Proving Temple's hypothesis for ¹Σ⁺, ³Σ⁺ and ³Π in BeLiH⁶⁺ (line with spacings R and 3R/2, R = 1 bohr)

Two electrons move in the continuum around fixed nuclei: H, Be and Li lie on a line in that order, with spacings R and 3R/2, where R = 1. In atomic units Ĥ = h₁ + h₂ + 1/r₁₂, with h = −∇²/2 − 1/r_H − 4/r_Be − 3/r_Li. Energies omit the nuclear repulsion, 4/1 + 12/1.5 + 3/2.5 = 13.2. The point group is C∞v, of whose rotations about the z axis only multiples of 45° are used to sort the states. In each of the sectors ¹Σ⁺ (totally symmetric), ³Σ⁺ and ³Π (transforming like x), the levels are E₀ ≤ E₁ ≤ …, with each multiplet counted once. How much repulsion must a bound on E₁ keep for Temple's inequality to bound E₀?

Bounds are rounded outwards (lower ones and ρ down, upper ones up). Gaps and widths come from the printed numbers, and the gaps are rounded up.

For a normalized ψ of K symmetrized correlated Gaussians, λ = ⟨Ĥ⟩ is an upper bound and r = (Ĥ − λ)ψ is the residual. If λ < ρ ≤ E₁, then (Ĥ − E₀)(Ĥ − ρ) ≥ 0, which gives Temple's E₀ ≥ λ − ‖r‖²/(ρ − λ). Even with half its kinetic energy, h is certified to stay above −22. So with T the electrons' kinetic energy and any s > 0, Ĥ + c ≥ (T + s)/2 for c = 44 + s/2. Dividing the product by Ĥ + c discounts the residual's short wavelengths, and gives the weighted bound E₀ ≥ λ − μ(ρ + c)/(ρ − λ) for a certified μ ≥ 2⟨r|(T + s)⁻¹|r⟩. Both norms are rounded up far enough to cover the rounding of λ.

The states of h below −1.61 are counted by the eigenvalues above 1 of its Birman–Schwinger kernel. Expanding that in 1950 Sturmians, with a bound on the rest, shows that eigenvalue number 28 is at most 0.977, so there are only 27: 9×σ + 5×π + 3×δ + φ. Gaussian orbitals |i⟩ approximate those, and 5×σ + 2×π more, marked °, allow for correlation. Bounds on their residuals prove h ≥ Σ eᵢ|i⟩⟨i| − 1.61(1 − P), where P projects on all 36. These are the main ones used below, with their radius about the centre of charge, their mean inverse distance from each kind of centre (which shows where they sit) and their e:

orbital | √⟨r²⟩ | ⟨1/r_H⟩ | ⟨1/r_Be⟩ | ⟨1/r_Li⟩ | e
1σ | 0.611 | 1.00 | 3.99 | 0.68 | −11.011
2σ | 1.13 | 0.43 | 0.76 | 2.94 | −7.619
3σ | 1.35 | 1.52 | 1.19 | 0.69 | −4.812
1π | 1.18 | 0.70 | 1.11 | 0.69 | −4.583
4σ | 1.3 | 0.67 | 1.23 | 0.93 | −4.250
2π | 1.6 | 0.57 | 0.72 | 0.84 | −3.353
5σ | 2.0 | 0.47 | 0.57 | 0.85 | −3.185
3π | 2.4 | 0.51 | 0.62 | 0.44 | −2.483
7σ | 2.6 | 0.69 | 0.61 | 0.38 | −2.359
4π | 2.3 | 0.53 | 0.53 | 0.55 | −2.135
5π | 3.1 | 0.36 | 0.43 | 0.47 | −1.889
6π° | 1.7 | 0.64 | 1.44 | 0.81 | −1.297
11σ° | 1.8 | 1.12 | 1.75 | 0.54 | −1.080
7π° | 1.9 | 0.55 | 1.06 | 1.16 | −0.576

Without repulsion a configuration has its bare energy, the sum of its e. A state with an electron outside P is only known to lie above −11.011 − 1.61 = −12.621, a ceiling on every bound from these orbitals. Bazley's projection restores part of the repulsion: by Cauchy–Schwarz, 1/r₁₂ is at least the operator that is (Q r₁₂ Q)⁻¹ on a set Q of configurations and 0 elsewhere, so that replacement lowers every level. A bound is set either by an eigenvalue of the matrix inside Q or by something left outside. Q starts from the lowest two configurations. Each later step adds the lowest one outside if that holds the bound down, and otherwise the one that gains most at that step. The first few give a certificate: with their bare energies D on a diagonal and a rounded matrix M ≥ Q r₁₂ Q, completing squares in D + M⁻¹ − x leaves as many negative ones as there are eigenvalues below x. That is done with the exact M⁻¹ and shown rounded, without terms under 0.0005, and rounding M and x can leave it a little below the table's row for the same configurations. The conclusions use each table's last row, and not these short certificates. Each table also shows how far below λ the two bounds on E₀ fall with that ρ, rounded up.

¹Σ⁺ has 14·15/2 (σ⊗σ) + 7·8/2 (π⊗π) + 3·4/2 (δ⊗δ) + 1·2/2 (φ⊗φ) = 140 configurations. With K = 256 (25 s), λ = −19.6938732, ‖r‖² = 1.09, s = 10, c = 49 and μ = 2.47×10⁻⁶.

added to Q | its bare energy | ρ set by | ρ | ρ − λ | Temple gap | weighted gap
nothing |  | 1σ 2σ | −18.630 | 1.0638732 | 1.03 | 0.0000706
(1σ)² | −11.011 − 11.011 = −22.022 | 1σ 2σ | −18.630 | 1.0638732 | 1.03 | 0.0000706
1σ 2σ | −11.011 − 7.619 = −18.630 | Q's matrix | −17.951 | 1.7428732 | 0.626 | 0.0000441
1σ 4σ | −11.011 − 4.250 = −15.261 | Q's matrix | −17.938 | 1.7558732 | 0.621 | 0.0000437
1σ 5σ | −11.011 − 3.185 = −14.196 | Q's matrix | −17.929 | 1.7648732 | 0.618 | 0.0000435
1σ 3σ | −11.011 − 4.812 = −15.823 | Q's matrix | −17.923 | 1.7708732 | 0.616 | 0.0000434
2σ 3σ | −7.619 − 4.812 = −12.431 | Q's matrix | −17.917 | 1.7768732 | 0.614 | 0.0000433
all 140 |  | Q's matrix | −17.883 | 1.8108732 | 0.602 | 0.0000425

Dropping the repulsion already gives ρ > λ. For the first three, with x = −17.939:

rows of M | rows of M⁻¹, to four decimals | diagonal of D + M⁻¹ − x
0.552  −0.090  −0.157 | 1.9043  0.1413  0.2451 | −2.1787
−0.090  1.499  −0.165 | 0.1413  0.6869  0.1031 | −0.0041
−0.157  −0.165  1.315 | 0.2451  0.1031  0.8027 | 3.4807

The quadratic form is about 3.481(v₃ + 0.070v₁ + 0.030v₂)² − 2.196(v₁ − 0.061v₂)² + 0.0011v₂². Outside Q nothing is below 1σ 3σ at −15.823, so E₁ ≥ −17.939, against the table's −17.938.

³Σ⁺ has 14·13/2 (σ⊗σ) + 7·6/2 (π⊗π) + 3·2/2 (δ⊗δ) = 115 configurations. With K = 256 (20 s), λ = −17.9229336, ‖r‖² = 0.890, s = 10, c = 49 and μ = 3.31×10⁻⁶.

added to Q | its bare energy | ρ set by | ρ | ρ − λ | Temple gap | weighted gap
nothing |  | 1σ 3σ | −15.823 | 2.0999336 | 0.424 | 0.0000523
1σ 2σ | −11.011 − 7.619 = −18.630 | 1σ 3σ | −15.823 | 2.0999336 | 0.424 | 0.0000523
1σ 3σ | −11.011 − 4.812 = −15.823 | 1σ 4σ | −15.261 | 2.6619336 | 0.335 | 0.0000420
1σ 4σ | −11.011 − 4.250 = −15.261 | Q's matrix | −14.959 | 2.9639336 | 0.301 | 0.0000381
1σ 7σ | −11.011 − 2.359 = −13.370 | Q's matrix | −14.939 | 2.9839336 | 0.299 | 0.0000378
1σ 11σ° | −11.011 − 1.080 = −12.091 | Q's matrix | −14.915 | 3.0079336 | 0.296 | 0.0000376
3σ 4σ | −4.812 − 4.250 = −9.062 | Q's matrix | −14.907 | 3.0159336 | 0.296 | 0.0000375
all 115 |  | Q's matrix | −14.865 | 3.0579336 | 0.292 | 0.0000370

Dropping the repulsion already gives ρ > λ. For the first three, with x = −14.96:

rows of M | rows of M⁻¹, to four decimals | diagonal of D + M⁻¹ − x
1.525  −0.124  −0.142 | 0.6682  0.0717  0.0711 | −3.0018
−0.124  1.169  −0.014 | 0.0717  0.8632  0.0165 | 0.0002
−0.142  −0.014  1.348 | 0.0711  0.0165  0.7495 | 0.4485

The quadratic form is about −3.002(v₁ − 0.024v₂ − 0.024v₃)² + 0.450(v₃ + 0.040v₂)² + 0.0012v₂². Outside Q nothing is below 1σ 5σ at −14.196, so E₁ ≥ −14.96, against the table's −14.959.

³Π has 14·7 (σ⊗π) + 7·3 (π⊗δ) + 3·1 (δ⊗φ) = 122 configurations. With K = 256 (44 s), λ = −14.66353, ‖r‖² = 1.63, s = 10, c = 49 and μ = 3.33×10⁻⁵. This ψ also reaches ³Φ, which Bazley's bound puts above −12.621.

added to Q | its bare energy | ρ set by | ρ | ρ − λ | Temple gap | weighted gap
nothing |  | 1σ 2π | −14.364 | 0.29953 | 5.45 | 0.00386
1σ 1π | −11.011 − 4.583 = −15.594 | 1σ 2π | −14.364 | 0.29953 | 5.45 | 0.00386
1σ 2π | −11.011 − 3.353 = −14.364 | Q's matrix | −13.757 | 0.90653 | 1.80 | 0.00130
1σ 5π | −11.011 − 1.889 = −12.900 | Q's matrix | −13.740 | 0.92353 | 1.77 | 0.00128
1σ 7π° | −11.011 − 0.576 = −11.587 | Q's matrix | −13.726 | 0.93753 | 1.74 | 0.00126
1σ 4π | −11.011 − 2.135 = −13.146 | Q's matrix | −13.724 | 0.93953 | 1.74 | 0.00126
1σ 6π° | −11.011 − 1.297 = −12.308 | Q's matrix | −13.722 | 0.94153 | 1.74 | 0.00125
all 122 |  | Q's matrix | −13.708 | 0.95553 | 1.71 | 0.00123

Dropping the repulsion already gives ρ > λ. For the first three, with x = −13.741:

rows of M | rows of M⁻¹, to four decimals | diagonal of D + M⁻¹ − x
1.212  −0.203  −0.043 | 0.8440  0.1071  0.0272 | −1.0090
−0.203  1.709  −0.428 | 0.1071  0.6203  0.0895 | −0.0027
−0.043  −0.428  3.019 | 0.0272  0.0895  0.3443 | 1.1853

The quadratic form is about 1.185(v₃ + 0.023v₁ + 0.075v₂)² − 1.010(v₁ − 0.104v₂)² + 0.0014v₂². Outside Q nothing is below 1σ 3π at −13.494, so E₁ ≥ −13.741, against the table's −13.740.

Below, E₀ is enclosed by λ and the smallest gap. Separate Ritz calculations bound E₁ from above. The width of E₀'s enclosure is given relative to the ionization energy (the ion's ground energy, from a separate trial function, less this level's upper bound: −11.008 + 19.693 = 8.685 for ¹Σ⁺, −11.008 + 17.922 = 6.914 for ³Σ⁺, −11.008 + 14.663 = 3.655 for ³Π).

sector | leading configurations of E₀ → E₁ (uncertified) | E₀ | width | E₁ | E₁ − E₀
¹Σ⁺ | (1σ)² (97%) → 1σ 2σ (98%) | [−19.6939157, −19.6938732] | 0.00049% | [−17.883, −17.860] | [1.810, 1.834]
³Σ⁺ | 1σ 2σ (over 99%) → 1σ 3σ (98%) | [−17.9229706, −17.9229336] | 0.00054% | [−14.865, −14.834] | [3.057, 3.089]
³Π | 1σ 1π (96%) → 1σ 2π (96%) | [−14.66476, −14.66353] | 0.034% | [−13.708, −13.677] | [0.955, 0.988]

The second Ritz value of ψ's Gaussians, −14.803 in ³Σ⁺, is above E₁ and would be a false ρ. The lowest triplet is ³Σ⁺, as the same methods give ³Π ≥ −14.66476, ³Δ ≥ −13.172 and at least −12.621 in every other sector.